Ground state of a quantum graph with one independent loop and five Dirichlet ends

The wires are AB, AC, BD, CE, DE, DF, FG, GH, GI, HJ, HK, AO, BO, CO, EO, FO of length 1. On each, the Hamiltonian is −d²/dx². At an end marked O, ψ = 0. At the vertices A to K, ψ is continuous and its outgoing slopes add up to zero. Bound the lowest level λ₁.

Bounds are rounded outwards (lower ones down, upper ones up), and the tabulated energies are rounded up. Gaps come from the printed bounds.

The total length is 16, and cutting FG, GH, GI, HJ or HK would isolate a part from O, so rearrangement onto an interval with one free end gives λ₁ ≥ π²/1024 ≥ 0.00963.

The torsion function w solves −w″ = 1. Its vertex values, named after the vertices, obey Σ(own − neighbour's)/ℓ = Σℓ/2, summed over a vertex's wires, of lengths ℓ:

6A − 2B − 2C = 3
−2A + 6B − 2D = 3
−2A + 6C − 2E = 3
−2B + 6D − 2E − 2F = 3
−2C − 2D + 6E = 3
−2D + 6F − 2G = 3
−2F + 6G − 2H − 2I = 3
−2G + 6H − 2J − 2K = 3
−2G + 2I = 1
−2H + 2J = 1
−2H + 2K = 1

So (A, B, C, D, E, F, G, H, I, J, K) = (66, 81, 66, 126, 81, 165, 318, 403, 335, 420, 420)/34.

wire | ℓ | w, with x from the first end | maximum | ∫w | ∫w²
AB | 1 | 33/17 + 16x/17 − x²/2 | 2.384 at x = 16/17 | 2.245 | 5.06
AC | 1 | 33/17 + x/2 − x²/2 | 2.066 at x = 1/2 | 2.025 | 4.10
BD | 1 | 81/34 + 31x/17 − x²/2 | 63/17 at D | 3.127 | 9.93
CE | 1 | 33/17 + 16x/17 − x²/2 | 2.384 at x = 16/17 | 2.245 | 5.06
DE | 1 | 63/17 − 14x/17 − x²/2 | 63/17 at D | 3.127 | 9.93
DF | 1 | 63/17 + 28x/17 − x²/2 | 165/34 at F | 4.363 | 19.14
FG | 1 | 165/34 + 5x − x²/2 | 159/17 at G | 7.186 | 53.33
GH | 1 | 159/17 + 3x − x²/2 | 403/34 at H | 10.686 | 114.72
GI | 1 | 159/17 + x − x²/2 | 335/34 at I | 9.686 | 93.85
HJ | 1 | 403/34 + x − x²/2 | 210/17 at J | 12.186 | 148.53
HK | 1 | 403/34 + x − x²/2 | 210/17 at K | 12.186 | 148.53
AO | 1 | 33/17 − 49x/34 − x²/2 | 33/17 at A | 1.054 | 1.43
BO | 1 | 81/34 − 32x/17 − x²/2 | 81/34 at B | 1.275 | 2.10
CO | 1 | 33/17 − 49x/34 − x²/2 | 33/17 at C | 1.054 | 1.43
EO | 1 | 81/34 − 32x/17 − x²/2 | 81/34 at E | 1.275 | 2.10
FO | 1 | 165/34 − 74x/17 − x²/2 | 165/34 at F | 2.510 | 8.26

For a positive function, the least value of −w″/w is a lower bound (Barta), so λ₁ ≥ 1/max w ≥ 0.08095. As a trial state, w gives λ₁ ≤ ∫w/∫w² ≈ 76.23/627.5, at most 0.1215.

A bound on λ₂ comes from the trace of the Green function. Between vertices it is the inverse R of the conductance matrix, and 187R has the lower triangle

A: 86
B: 36 89
C: 35 19 86
D: 22 44 22 110
E: 19 21 36 44 89
F: 11 22 11 55 22 121
G: 11 22 11 55 22 121 308
H: 11 22 11 55 22 121 308 495
I: 11 22 11 55 22 121 308 308 495
J: 11 22 11 55 22 121 308 495 308 682
K: 11 22 11 55 22 121 308 495 308 495 682

Setting ψ = 0 at all vertices lowers no level, and reduces Σ1/λₙ by T = Σℓ(Rᵤᵤ + Rᵤᵥ + Rᵥᵥ)/3 = (211 + 207 + 243 + 211 + 243 + 286 + 550 + 1111 + 1111 + 1672 + 1672 + 86 + 89 + 86 + 89 + 121)/561 = 7988/561. It leaves the lowest levels π² and π². So 1/λ₁ ≤ T + 1/π², or λ₁ ≥ 0.06973, and 1/λ₂ ≤ T + 2/π² − 1/0.1215, or λ₂ ≥ 0.161.

The energy of w is 76.23/627.5 ≈ 0.1215, and its variance is 16/627.5 − 0.1215² ≈ 0.01074. Temple's bound is 0.1215 − 0.01074/(0.161 − 0.1215), which leaves nothing. Each further step solves −v″ = w and replaces w by v. The table gives its energy and variance, and Temple's bound both with λ₂ ≥ 0.161 and with λ₂ ≥ 0.596, which an exact count of levels proves.

step | upper | variance | lower, with 0.161 | with 0.596 | smaller gap/upper | time so far
1 | 0.1215 | 0.01074 | no bound | 0.0988 | 19% | <1 ms
2 | 0.10536 | 0.000254 | 0.10079 | 0.10484 | 0.49% | 2 ms
3 | 0.1048633 | 7.71×10⁻⁶ | 0.104725 | 0.104847 | 0.016% | 4 ms
4 | 0.104848161 | 2.365×10⁻⁷ | 0.10484394 | 0.10484767 | 0.00047% | 7 ms